Onsager's lower bound for U⁴⁴⁺

U⁴⁴⁺ (cadmium-like uranium) has 48 electrons and a fixed nucleus, with H = Σᵢ(−½∇ᵢ² − 92/rᵢ) + W (continuum, nonrelativistic, atomic units), where W sums 1/rᵢⱼ over 1128 pairs. Bound its lowest energy E by replacing W with a one-electron potential.

Bounds are rounded outwards (lower ones down, upper ones up). Gaps and percentages come from the printed numbers.

The Hartree–Fock determinant [Kr] 4d¹⁰ 4f² ³H gives E ≤ −24459. Its repulsion, 5512, is a spherical Hartree energy of 5866 less X = 354 for exchange and self-interaction. Dropping W leaves hydrogenic shells with 2, 8, 18 and 20 electrons, so E ≥ −92²(2/2 + 8/8 + 18/18 + 20/32) = −30682.

Smear each electron into a unit cloud ∝ exp(−|x − xᵢ|²/s²). By Newton's theorem two clouds repel by at most 1/rᵢⱼ, and the 48 clouds minus any screening charge σ have positive Coulomb energy, a square that we drop. If σ is a sum of Gaussians with charges q and radii a,

W ≥ Σᵢu(rᵢ) − D,  u(r) = Σq erf(r/√(a² + s²))/r − 1/(√(2π)s),  D = ΣΣqq′/√(π(a² + a′²)).

The electrons are now independent, so E is at least the sum of the 48 lowest levels of −½∇² − 92/r + u, less D. One Gaussian, with q = 41.2, a = 0.13 and s = 0.04, makes u = 41.2 erf(r/√0.0185)/r − 1/(0.04√(2π)) and D = 41.2²/(0.13√(2π)) ≤ 5209.09. Sturm counts bound the levels from below, per electron: 1s² −3902.34, 2s² −753.82, 2p⁶ −746.39, 3s² −242.92, 3p⁶ −233.92, 3d¹⁰ −213.30, 4s² −121.73, 4p⁶ −117.40, 4d¹⁰ −108.28, 4f² −94.17, so E ≥ −20032.02 − 5209.09 ≥ −25242.

Mean radii run from 0.016 to 0.34, so let each electron take, at each r, the allowed s that makes u largest. Each row refits the parameters (the first four rows start from the later ones), and its gap is measured from −24459.

Gaussians in σ | total charge | allowed widths | E ≥ | gap | gap/X | seconds
1 | 41.2 | 0.04 | −25242 | 783 | 2.21 | 1
3 | 48.3 | 0.035 | −25049 | 590 | 1.67 | 1
4 | 48 | 0.022, 0.063 | −24882 | 423 | 1.19 | 1
4 | 48.22 | 0.018, 0.039, 0.09 | −24837 | 378 | 1.07 | 1
1 | 40 | all | −25087 | 628 | 1.77 | 0.7
2 | 46.4 | all | −24823 | 364 | 1.03 | 0.9
3 | 47.7 | all | −24797 | 338 | 0.955 | 2
4 | 47.9 | all | −24795 | 336 | 0.949 | 3

Of the first row's gap, more Gaussians alone remove 25%, free widths alone 20%, and both 57%.

With the single width 0.035, (q, a) = (5.1, 0.044), (16.3, 0.098), (26.9, 0.27) gives D ≤ 5548.16 and, per electron, the lower bounds 1s² −3858.43, 2s² −736.03, 2p⁶ −722.64, 3s² −240.19, 3p⁶ −231.11, 3d¹⁰ −210.88, 4s² −110.44, 4p⁶ −106.06, 4d¹⁰ −97.16, 4f² −85.42, so E ≥ −19500.28 − 5548.16 ≥ −25049.

The last row's (q, a) = (1.5, 0.015), (5.8, 0.043), (16.1, 0.11), (24.5, 0.28) gives D ≤ 5713.87 (the unrounded sum of self-energies near 59.8, 312, 940, 855 and cross terms near 216, 245, 148, 892, 566, 1480). At a few radii, with one term for each Gaussian and the smeared electron's self-energy last, adding the terms as rounded:

r | best s | u(r) | screened charge 92 − ru
0.01 | 0.011 | 83 + 145 + 164 + 99 − 36 = 455 | 87.5
0.02 | 0.014 | 62 + 136 + 162 + 98 − 28 = 430 | 83.4
0.05 | 0.023 | 29.7 + 98.9 + 151.6 + 97.4 − 17.3 = 360.3 | 74.0
0.1 | 0.036 | 15.0 + 57.3 + 125.3 + 94.0 − 11.1 = 280.5 | 64.0
0.2 | 0.065 | 7.5 + 29.0 + 78.3 + 82.7 − 6.1 = 191.4 | 53.7
0.5 | 0.17 | 3.00 + 11.60 + 32.18 + 47.49 − 2.35 = 91.92 | 46.0
1 | 0.42 | 1.50 + 5.80 + 16.08 + 24.38 − 0.95 = 46.81 | 45.2

Its lowest levels, beside those of the bare nucleus:

subshell | electrons | −92²/2n² | level ≥ | running sum
1s | 2 | −4232 | −3793.72 | −7587.44
2s | 2 | −1058 | −723.17 | −9033.78
2p | 6 | −1058 | −703.80 | −13256.58
3s | 2 | −470 | −236.53 | −13729.64
3p | 6 | −470 | −226.96 | −15091.40
3d | 10 | −470 | −208.79 | −17179.30
4s | 2 | −265 | −105.17 | −17389.64
4p | 6 | −265 | −100.69 | −17993.78
4d | 10 | −265 | −92.39 | −18917.68
4f | 2 | −265 | −81.64 | −19080.96

So E ≥ −19080.96 − 5713.87 ≥ −24795, and the gap of 336 is 1.4% of the upper bound's size and 6.1% of the repulsion. Deleting each Gaussian in turn, without refitting, costs 55, 351, 1071 and 893.

Evaluating each step in the determinant splits the gap (uncertified):

source | first row | last row
smearing | 344 | 148
square: clouds about their spherical mean | 248 | 185
square: that mean minus σ | 173 | 1
the rest: orbital relaxation, mesh and rounding | 18 | 2

The hole energy, u minus the potential of σ, stands in for exchange. Per electron:

orbital | ⟨r⟩ | s there | exchange | hole energy | ratio
1s | 0.016 | 0.013 | −32.4 | −49.5 | 1.5
2s | 0.069 | 0.028 | −13.6 | −23.5 | 1.7
2p | 0.058 | 0.025 | −13.5 | −26.1 | 1.9
3s | 0.17 | 0.055 | −6.73 | −12.3 | 1.8
3p | 0.16 | 0.053 | −6.59 | −13.0 | 2.0
3d | 0.14 | 0.047 | −6.46 | −13.8 | 2.1
4s | 0.34 | 0.11 | −3.55 | −6.58 | 1.9
4p | 0.34 | 0.11 | −3.37 | −6.73 | 2.0
4d | 0.33 | 0.10 | −3.01 | −6.85 | 2.3
4f | 0.30 | 0.095 | −3.06 | −6.94 | 2.3

Summed over the determinant's electrons, hole energies overshoot exchange by 34, 95, 123 and 72 in shells n = 1, 2, 3 and 4. The gap is 4.2 times the 4f orbital's binding energy, 79.4, far too coarse for ionization energies.